The order of the levels of a one-electron model of Th⁵⁺

In the continuum in three dimensions, H = −½∇² + V(r) in atomic units, with V(r) = −(6 + 84/(1 + 4.7(e^(1.4r) − 1)))/r. The parameters are round model values. A level's label starts with its number of radial nodes plus ℓ + 1. In what order do the bound levels come, as 85 spin-½ particles fill them, and how short a proof does each step have?

Bounds are rounded outwards (lower ones down, upper ones up), and each staircase's heights away from the curve that it bounds, sometimes with an extra margin. Gaps between levels come from the printed numbers.

At a fixed energy ε, w = √r times the radial function obeys w″ = Qw in the variable ln r, with Q = (ℓ + ½)² + 2r²(V − ε). By Sturm's theorem its zeros count the sector's levels below ε, and raising Q can only remove zeros. So a staircase above Q can prove that one level is below ε, and a staircase below Q that the next is above. The table lists consecutive levels from a validated integration, leaving out the deepest, with the running number of states. It then gives the gap to the next level, between the middles of their intervals and relative to the lower one's binding energy, a separating ε, and the fewest steps found for the two staircases, with at most 60 each and round radii.

level | E between | states | gap | ε | steps
4d | −30.47 and −30.46 | 46 | 38% | −22 | 14 + 11
4f | −18.85 and −18.84 | 60 | 35% | −17 | 24 + 29
5s | −12.31 and −12.30 | 62 | 15% | – | none found
5p | −10.51 and −10.50 | 68 | 31% | −9 | 52 + 25
5d | −7.299 and −7.298 | 78 | 47% | −6 | 32 + 20
6s | −3.844 and −3.843 | 80 | 8.6% | – | none found
5f | −3.514 and −3.513 | 94 | 8.4% | – | none found
6p | −3.219 and −3.218 | 100 | 32% | −2.5 | 28 + 36
6d | −2.199 and −2.198 | 110 | 25% | −1.9 | 34 + 53
7s | −1.644 and −1.643 | 112 | – | – | –
In this model the 85 particles leave nine places free in 5f.

One of these pairs of staircases is written out below. On a step of height ±k², let a be k times its length in ln r. Then y = w′/w becomes k(y + k tanh a)/(k + y tanh a) for +k², and k(y − k tan a)/(k + y tan a) for −k². A finite first step starts w at y = k, and the last step adds a zero if it's entered with y < −k. A wall is an infinitely high step, which starts w at zero or ends the count. Each row gives the radius where a step ends, its height (proved in interval arithmetic), a, the new y and the zeros so far. The proof itself uses unrounded a and y.

For 4d < −22, Q = 6.25 − 12r + 44r² − 1680r/(47e^(1.4r) − 37), and a staircase above Q must give at least two zeros:
r | height | a | y | zeros
0.031 | 6.26 | – | 2.502 | 0
0.048 | 1.62 | 0.5565 | 1.578 | 0
0.063 | −0.3 | 0.1489 | 1.044 | 0
0.077 | −1.71 | 0.2624 | 0.5706 | 0
0.093 | −2.84 | 0.3182 | 0.01401 | 0
0.115 | −3.93 | 0.4209 | −0.8708 | 0
0.19 | −5.15 | 1.139 | −34.87 | 0
0.34 | −7.52 | 1.596 | 0.1468 | 1
0.41 | −6.1 | 0.4624 | −1.053 | 1
0.48 | −4.02 | 0.3160 | −2.063 | 1
0.56 | −0.93 | 0.1487 | −3.248 | 1
0.69 | 5.52 | 0.4905 | −5.865 | 1
1 | 27.32 | 1.939 | 11.09 | 2
∞ | wall | – | – | 2

For 4f > −22, Q = 12.25 − 12r + 44r² − 1680r/(47e^(1.4r) − 37), and a staircase below Q must give no zeros:
r | height | a | y | zeros
0.082 | 2.79 | – | 1.670 | 0
0.11 | 1.09 | 0.3067 | 1.342 | 0
0.135 | −0.04 | 0.04096 | 1.046 | 0
0.16 | −0.88 | 0.1594 | 0.7593 | 0
0.19 | −1.57 | 0.2153 | 0.4285 | 0
0.35 | −2.16 | 0.8978 | −1.036 | 0
0.41 | −1.37 | 0.1852 | −1.505 | 0
0.48 | −0.11 | 0.05228 | −1.997 | 0
0.58 | 1.97 | 0.2656 | −2.589 | 0
0.78 | 5.94 | 0.7221 | −3.150 | 0
∞ | 16.94 | – | k ≈ 4.116 | 0